The order of the low levels of BLiH⁷⁺ (line with spacings R and 3R/2, R = 0.8 bohr)

Two electrons move in the continuum around fixed nuclei: H, Li and B lie on a line in that order, with spacings R and 3R/2, where R = 0.8. In atomic units Ĥ = h₁ + h₂ + 1/r₁₂, with h = −∇²/2 − 1/r_H − 3/r_Li − 5/r_B. Energies omit the nuclear repulsion, 3/0.8 + 15/1.2 + 5/2 = 18.75. The point group is C∞v, of whose rotations about the z axis only multiples of 45° are used to sort the states. Levels are numbered 1¹Σ⁺, 2¹Σ⁺, … in each sector. How much of their order can be proved?

Bounds are rounded outwards (lower ones down, upper ones up). Gaps come from the printed numbers.

The states of h below −2.62 are counted by the eigenvalues above 1 of its Birman–Schwinger kernel. Expanding that in 1518 Sturmians, with a bound on the rest, shows that eigenvalue number 19 is at most 0.97, so there are only 18: 8×σ + 4×π + δ. Gaussian orbitals |i⟩ approximate those, and 2×π + 4×σ more allow for correlation. Bounds on their residuals prove h ≥ Σ eᵢ|i⟩⟨i| − 2.62(1 − P), where P projects on all 26. These are the main ones used below, with their radius about the centre of charge, their mean inverse distance from each kind of centre (which shows where they sit) and their e:

orbital | √⟨r²⟩ | ⟨1/r_H⟩ | ⟨1/r_Li⟩ | ⟨1/r_B⟩ | e
1σ | 0.697 | 0.51 | 0.85 | 4.97 | −15.531
2σ | 0.749 | 1.17 | 3.06 | 0.96 | −9.864
1π | 1.04 | 0.58 | 0.92 | 1.25 | −6.016
3σ | 1.05 | 1.16 | 1.32 | 1.26 | −5.810
4σ | 1.4 | 0.44 | 0.64 | 1.31 | −5.227
5σ | 1.6 | 1.05 | 1.21 | 0.71 | −4.480
2π | 1.4 | 0.77 | 0.98 | 0.87 | −4.374
1δ | 1.6 | 0.51 | 0.67 | 0.71 | −3.526

Without repulsion a configuration has its bare energy, the sum of its e. A state with an electron outside P is only known to lie above −15.531 − 2.62 = −18.151, a ceiling on every bound from these orbitals. Bazley's projection restores part of the repulsion: by Cauchy–Schwarz, 1/r₁₂ is at least the operator that is (Q r₁₂ Q)⁻¹ on a set Q of configurations and 0 elsewhere, so that replacement lowers every level. Here Q holds all 676 products, and the true Ĥ in the same space gives upper bounds (18 s). Each gap is relative to the level's distance below the one-electron ion at −15.526.

level | leading configuration (uncertified) | its bare energy | lower | upper | gap
1¹Σ⁺ | (1σ)² 98% | −15.531 − 15.531 = −31.062 | −28.404 | −28.098 | 2.4%
1³Σ⁺ | 1σ 2σ over 99% | −15.531 − 9.864 = −25.395 | −24.529 | −24.512 | 0.19%
2¹Σ⁺ | 1σ 2σ 98% | −15.531 − 9.864 = −25.395 | −24.464 | −24.427 | 0.42%
1³Π | 1σ 1π 96% | −15.531 − 6.016 = −21.547 | −20.501 | −20.467 | 0.69%
1¹Π | 1σ 1π 94% | −15.531 − 6.016 = −21.547 | −20.427 | −20.366 | 1.3%
2³Σ⁺ | 1σ 3σ 95% | −15.531 − 5.810 = −21.341 | −20.392 | −20.360 | 0.66%
3¹Σ⁺ | 1σ 3σ 90% | −15.531 − 5.810 = −21.341 | −20.274 | −20.196 | 1.7%
3³Σ⁺ | 1σ 4σ 91% | −15.531 − 5.227 = −20.758 | −19.811 | −19.785 | 0.61%
4¹Σ⁺ | 1σ 4σ 80% | −15.531 − 5.227 = −20.758 | −19.719 | −19.654 | 1.6%
4³Σ⁺ | 1σ 5σ 89% | −15.531 − 4.480 = −20.011 | −19.310 | −19.268 | 1.1%
5¹Σ⁺ | 1σ 5σ 77% | −15.531 − 4.480 = −20.011 | −19.262 | −19.187 | 2.0%
2³Π | 1σ 2π 96% | −15.531 − 4.374 = −19.905 | −19.130 | −19.079 | 1.4%
2¹Π | 1σ 2π 92% | −15.531 − 4.374 = −19.905 | −19.090 | −19.009 | 2.3%
1³Δ | 1σ 1δ over 99% | −15.531 − 3.526 = −19.057 | −18.442 | −18.347 | 3.4%
1¹Δ | 1σ 1δ over 99% | −15.531 − 3.526 = −19.057 | −18.442 | −18.342 | 3.6%

The same calculation puts every other level at −18.151 or above, so exactly 5·1 + 3·2 + 4·3 + 3·6 = 41 states lie lower, counting each level's spin and spatial degeneracy. The proved order is 1¹Σ⁺ < 1³Σ⁺ < 2¹Σ⁺ < 1³Π < {1¹Π, 2³Σ⁺} < 3¹Σ⁺ < 3³Σ⁺ < 4¹Σ⁺ < 4³Σ⁺ < 5¹Σ⁺ < {2³Π, 2¹Π} < {1³Δ, 1¹Δ}, with overlapping enclosures in braces.

Separate Temple–Lehmann bounds with correlated Gaussians narrow 1¹Σ⁺ to [−28.113857, −28.113743], 1³Σ⁺ to [−24.5135645, −24.5135133] and 1³Π to [−20.47338, −20.47214].

Where one configuration makes up at least half of both a triplet and a singlet of the same symmetry, the best of these enclosures test Hund's rule. The means are those of the pure configuration in each spin:

configuration | levels | ⟨r₁₂⟩ | ⟨1/r₁₂⟩ | singlet − triplet | lower level
1σ 2σ | 1³Σ⁺, 2¹Σ⁺ | 1.24, 1.22 | 0.888, 0.975 | [0.0495133, 0.0865645] | triplet
1σ 1π | 1³Π, 1¹Π | 1.05, 1.00 | 1.14, 1.31 | [0.04514, 0.10738] | triplet
1σ 3σ | 2³Σ⁺, 3¹Σ⁺ | 1.25, 1.21 | 1.04, 1.27 | [0.086, 0.196] | triplet
1σ 4σ | 3³Σ⁺, 4¹Σ⁺ | 1.15, 1.12 | 1.04, 1.25 | [0.066, 0.157] | triplet
1σ 5σ | 4³Σ⁺, 5¹Σ⁺ | 1.80, 1.80 | 0.682, 0.718 | [0.006, 0.123] | triplet
1σ 2π | 2³Π, 2¹Π | 1.51, 1.49 | 0.819, 0.887 | [−0.011, 0.121] | undecided
1σ 1δ | 1³Δ, 1¹Δ | 1.64, 1.64 | 0.704, 0.710 | [−0.095, 0.100] | undecided